Inner projections for two electrons on a sphere, with screened Coulomb repulsion

Two electrons on the surface of a sphere in ℝ³ have H = −½(∇₁² + ∇₂²) + V, with V = 1/(0.25r + r³) along the chord r, for unit radius. E is the second level of symmetry ¹S, whose states are functions of r alone.

Bounds are rounded outwards (lower ones down, upper ones up). Gaps come from the printed numbers.

Write the state as f(r) times the free state with orbital momenta 0 and 0. On f, H = K + V, and means ⟨…⟩ have the weight r on [0, 2]. Here Krᵏ = ¼k(k + 2) rᵏ − k² rᵏ⁻², so Kr = −1/r + (3/4)r, Kr² = −4 + 2r² and Kr³ = −9r + (15/4)r³. Its levels are 0, 2, 6, 12, … ⟨Krᵏ⟩ = 0 and ⟨r⟩ = 4/3 give ⟨r⁻¹⟩ = 1, ⟨r²⟩ = 2, ⟨r³⟩ = 16/5, ⟨r⁴⟩ = 16/3, ⟨r⁵⟩ = 64/7, ⟨r⁶⟩ = 16, ⟨r⁷⟩ = 256/9, ⟨r⁸⟩ = 256/5 and ⟨r⁹⟩ = 1024/11.

Schwarz's inequality gives V ≥ |g⟩⟨g|/⟨g²/V⟩ for any g. Choosing g = (K − ε)f makes this weaker repulsion solvable: it lifts as many of K's levels above ε as the quadratic form G = ⟨fg⟩ + ⟨g²/V⟩ has negative directions. Try f = 1 − (1/2)r², with Kf = 2 − r² and 1/V = 0.25r + r³:
⟨f²⟩ = ⟨1 − r² + (1/4)r⁴⟩ = 1 − 2 + 4/3 = 1/3
⟨(0.25r + r³)f²⟩ = ⟨(1/4)r + (3/4)r³ − (15/16)r⁵ + (1/4)r⁷⟩ = 1/3 + 12/5 − 60/7 + 64/9 = 401/315.
So G = (401/315)(ε − 2)² − (1/3)(ε − 2), negative from 2.000 to 2.262. Hence E ≥ 2.261.

At ε = 3.52, one of two levels must be lifted:
f = 1 + 7.57r + 0.357r² − 3.32r³
g = −7.57/r − 4.948 + 8.9111r − 0.54264r² − 0.7636r³
⟨fg⟩ ≈ ⟨−7.57/r − 62.2529 − 31.2478r + 90.2804r² + 14.7372r³ − 35.559r⁴ + 1.52896r⁵ + 2.53515r⁶⟩ ≈ −18.873
⟨g²/V⟩ ≈ ⟨14.3262/r + 18.7282 + 29.6971r + 54.9206r² − 86.3467r³ − 80.4973r⁴ + 93.0099r⁵ − 1.90727r⁶ − 13.1688r⁷ + 0.82872r⁸ + 0.583085r⁹⟩ ≈ 18.854.
G ≈ −0.019 < 0, so E ≥ 3.52. Bazley's projection on 2, 3, 4, 8 and 16 of K's eigenfunctions gives 2.542, 3.062, 3.315, 3.497 and 3.520.

Building f from the first n of 1, r, r², …, with Rayleigh–Ritz in the same, encloses E. Gaps are relative to V's shift of this level, about 1.53.
n | lower | upper | gap | time
3 | 3.15 | 3.65 | 33% | 10 ms
4 | 3.520 | 3.533 | 0.85% | 20 ms
6 | 3.531203 | 3.531286 | 0.0054% | 30 ms
8 | 3.531261 | 3.531284 | 0.0015% | 40 ms
12 | 3.531282554 | 3.531282588 | 2.2×10⁻⁶% | 80 ms
So 3.531282554 ≤ E ≤ 3.531282588.